Extinction rate of a population with splitting, pair reproduction and gap filling

Each site of an infinite chain is empty (0) or holds a particle (1). Strings of adjacent sites change as follows:
1 → 0 at rate 1
010 → 101 at rate 0.5
110 → 111 and 011 → 111 at rate 0.5 each
101 → 111 at rate 2
Bound the gap α above the empty state: the supremum of the rates at which the mean particle number decays exponentially from every finite start.

Bounds are rounded outwards (lower ones down, upper ones up). The percentage width comes from the printed bounds.

Let [w] count the occurrences of a pattern w, with * for any site, and let a prime denote the expected rate of change. Empty sites can be eliminated, as in [10] = [1] − [11]. Then
[1]′ = −0.5[1] + 2[1*1] − 2.5[111]
[11]′ = −[11] + 5[1*1] − 6[111]
[1*1]′ = 0.5[1] − 3[1*1] + 0.5[111] + [1**1] + 2[1*11] + 2[11*1] − 5[1111]
[111]′ = [11] + 2[1*1] − 6[111] + 3[1*11] + 3[11*1] − 6[1111]

Lower bounds. These equations need not close. It is enough to find a combination F, at least a multiple of the particle number, with F′ ≤ −γF in every finite configuration; then α ≥ γ.
- F = [1] has F′ = −0.5[1] + 2[1*1] − 2.5[111]. On the configurations 1, 11, 101, 111, 1001, 1011, 1101, 1111, −F′/F is 0.50, 0.50, −0.50, 0.67, 0.50, −0.17, −0.17, 0.75. In general −F′ + 1.5F = 2[11] + 2[001] + 0.5[111] ≥ 0, which does not show decay.
- F = 5[1] − 2[11] = 3[1] + 2[01] has F′ = −2.5[1] + 2[11] − 0.5[111]. On the configurations 1, 11, 101, 111, 1001, 1011, 1101, 1111, −F′/F is 0.50, 0.38, 0.50, 0.36, 0.50, 0.42, 0.42, 0.36. In general −F′ − 0.33F = 0.01[1] + 0.34[01] + 0.5[010] ≥ 0, so α ≥ 0.33.
- F = 15[1] − 5[11] + [1*1] − [111] = 10[1] + 5[01] + [101] has F′ = −7[1] + 4[11] − [111] + [1**1] − [1*11] − [11*1] + [1111]. On the configurations 1, 11, 101, 111, 1001, 1011, 1101, 1111, −F′/F is 0.47, 0.40, 0.45, 0.40, 0.43, 0.41, 0.41, 0.40. In general −F′ − 0.36F = 0.6[010] + 0.64[101] + 0.4[111] + [0001] ≥ 0, so α ≥ 0.36.

Upper bounds. Ending the process once its particles span more than 3 sites only speeds the decay. The shapes 1, 11, 101, 111 then have the generator G = [[−1.5,0,0.5,0], [2,−3,0,1], [2,0,−5,2], [0,2,1,−4]]. The vector f = (16, 26, 19, 23) has −Gf = (14.5, 23, 17, 21) ≤ 0.914f, so α ≤ 0.914. Widths 2, 4, 6, 9, 12 with f optimized give 1.50, 0.654, 0.487, 0.434, 0.4253 (the last in 4 s).

An F with F′ ≥ −γF likewise gives α ≤ γ. Linear programs over the patterns up to each length, verified in integers, give:
length | α ≥ | α ≤ | seconds
1 | fails (≈ −1.5) | 1.00 | 0.2
2 | 0.354 | 0.500 | 0.2
3 | 0.381 | 0.4296 | 0.2
4 | 0.406 | 0.4250 | 0.3
5 | 0.412 | 0.4242 | 0.4
6 | 0.4174 | 0.4240 | 0.7
8 | 0.4218 | 0.4238 | 13

So 0.4218 ≤ α ≤ 0.4238, a width of 0.47% of the upper bound. Of the lengths tried, 2 is the first to prove exponential extinction.